The Mg–F spin correlation in MgF from energy bounds alone

MgF has a bond of 1.77 Å, with z pointing from Mg to F. Ĥ is the Coulomb Hamiltonian of 9 electrons (12 more are frozen) in 8 orbitals: 5σ² 6σ² 2π⁴ 7σ¹ of Hartree–Fock (ROHF) in cc-pVTZ, and the 3 virtual combinations closest to the ANO-RCC-MB space. Its rounded integrals define a finite-basis problem, not the continuum one. Energies are in mEh, with totals counted from E(ROHF) = −299.143 Eh. The spin-averaged Fock levels are 5σ −1440 (92% on F), 6σ −564 (97% on F), 2π −534 (98% on F), 7σ −131 (99% on Mg), 3π 92 (98% on Mg) and 8σ 233 (91% on Mg). Percentages are uncertified weights of orbitals on atoms and, below, of vectors in excitations i → a of the ROHF determinant (only the largest are listed).

ψ is the lowest of 616 ²A₁ states (in C₂v), and A is the Mg–F spin correlation, the scalar product of the valence spins on the two atoms. Operators are projected on these states. Atomic orbitals are the valence ANO-RCC-MB functions, projected on the active orbitals and Löwdin-orthogonalized. Enclose ⟨A⟩ in ψ from the concavity of the lowest energy of Ĥ + λA, using a sharp floor under the second level and these trial states, found anew at each λ in fixed orbitals: configuration interaction truncated by excitation rank. Bounds are rounded outwards. Widths are taken from the printed bounds; other table entries, intermediate steps and diagnostics use unrounded values.

As exceptions, the worked example's bounds on ⟨A⟩, its δ, each λ* and ratios quoted in the text come from the printed numbers. The Ritz bound U is rounded up, and Temple's L down.

The ROHF value is −0.189. A's spectrum lies between A₋ = −4.5 and A₊ = 0. With ψ as a trial state, the lowest ²A₁ level of Ĥ + λ(A + 0.19) obeys E₀(λ) ≤ E₀(0) + λ(⟨A⟩ + 0.19). So ⟨A⟩ is enclosed by a Ritz bound U ≥ E₀(0) and Temple's L = E − σ²/(β − E) ≤ E₀(±λ), where E and σ are a trial state's mean energy and spread. β is the second level (at λ = 0, 56% 6σ → 7σ) rounded down, and is proved by an untimed Cholesky factorization after lifting the lowest state. λ is in mEh.

CISDT (258 functions) has U = −7.4355. At λ = 10, L = −7.80157 − 3.8425²/(267 + 7.80157) ≈ −7.8553, so ⟨A⟩ ≥ −0.19 + (−7.8553 + 7.4355)/10 ≈ −0.232. At λ = −10, L = −7.13700 − 3.8554²/(266 + 7.13700) ≈ −7.1915, so ⟨A⟩ ≤ −0.19 + (−7.4355 + 7.1915)/10 ≈ −0.214.
λ | E | σ | β | L | ⟨A⟩
−50 | −6.5510 | 4.00 | 263 | −6.6104 | ≤ −0.206
−20 | −6.9024 | 3.88 | 265 | −6.9578 | ≤ −0.213
−10 | −7.1370 | 3.86 | 266 | −7.1915 | ≤ −0.214
−5 | −7.2781 | 3.85 | 266 | −7.3323 | ≤ −0.210
−2 | −7.3706 | 3.84 | 267 | −7.4245 | ≤ −0.195
0 | −7.4356 | 3.84 | 267 | −7.4894 | –
2 | −7.5033 | 3.84 | 267 | −7.5571 | ≥ −0.251
5 | −7.6099 | 3.84 | 267 | −7.6637 | ≥ −0.236
10 | −7.8016 | 3.84 | 267 | −7.8553 | ≥ −0.232
20 | −8.2387 | 3.86 | 268 | −8.2927 | ≥ −0.233
50 | −10.0177 | 4.08 | 269 | −10.0775 | ≥ −0.243

Summed over excited states, the uncertified curvature −E₀″(0) is χ = 2×0.0775²/296 (67% 7σ → 8σ) + 2×0.253²/360 (78% 2π → 3π) + 2×0.145²/460 (74% 6σ → 8σ) + 2×0.236²/1321 (67% 5σ → 8σ) + … ≈ 0.000674. If the uncertainty δ = U − L(0) = 0.0539 and χ stayed constant, ±λ would give a width of 2δ/λ + χλ, which is least, 0.017, at λ* = √(0.1078/0.000674) ≈ 13. Of the actual 0.018, rounding aside, about 58% comes from the errors of L, 38% from curvature and the rest from the error of U.

For each trial space, trying round λ in a range set by λ*, the excitation gap and A's spread, and with the width in units of 0.0346, the distance from ROHF's −0.1886 to the uncertified true −0.2232:
trial | dimension | ms each | δ | λ* | best λ tried | lower | upper | width
ROHF | 1 | <0.1 | 39 | 340 | 100, −200 | −0.81 | A₊ | 23
CIS | 12 | 0.2 | 39 | 340 | 100, −500 | −0.96 | −0.08 | 25
CISD | 79 | 0.3 | 4.6 | 120 | 100, −200 | −0.33 | −0.15 | 5.2
CISDT | 258 | 2 | 0.054 | 13 | ±10 | −0.232 | −0.214 | 0.52
CISDTQ | 478 | 7 | 0.0041 | 3.5 | ±5 | −0.2258 | −0.2207 | 0.15
CISDTQ5 | 588 | 11 | 0.00016 | 0.69 | ±0.5 | −0.22367 | −0.22267 | 0.029

From CISDT to CISDTQ5, δ shrinks 340-fold and the width 18-fold. The ROHF value, −0.1886001, is first excluded by CISDT, and CISDTQ5 proves that correlation in this space lowers ⟨A⟩ by 0.03406 to 0.03507. ⟨A⟩ is negative, as CIS is the first to prove.

Varying Mg–F, with new orbitals but λ kept near its best value above, CISDTQ5 gives:
Mg–F | ROHF value | β − U | δ | λ | lower | upper
1.50 Å | −0.205 | 297 | 0.00017 | ±1 | −0.23880 | −0.23782
1.77 Å | −0.189 | 274 | 0.00016 | ±0.5 | −0.22367 | −0.22267
2.10 Å | −0.165 | 208 | 9.6×10⁻⁵ | ±0.5 | −0.20325 | −0.20247
2.40 Å | −0.142 | 154 | 3.2×10⁻⁵ | ±0.5 | −0.18294 | −0.18235
2.80 Å | −0.112 | 98 | 4.0×10⁻⁶ | ±0.5 | −0.15186 | −0.15130

So ⟨A⟩ rises at each step from 1.50 Å to 2.80 Å.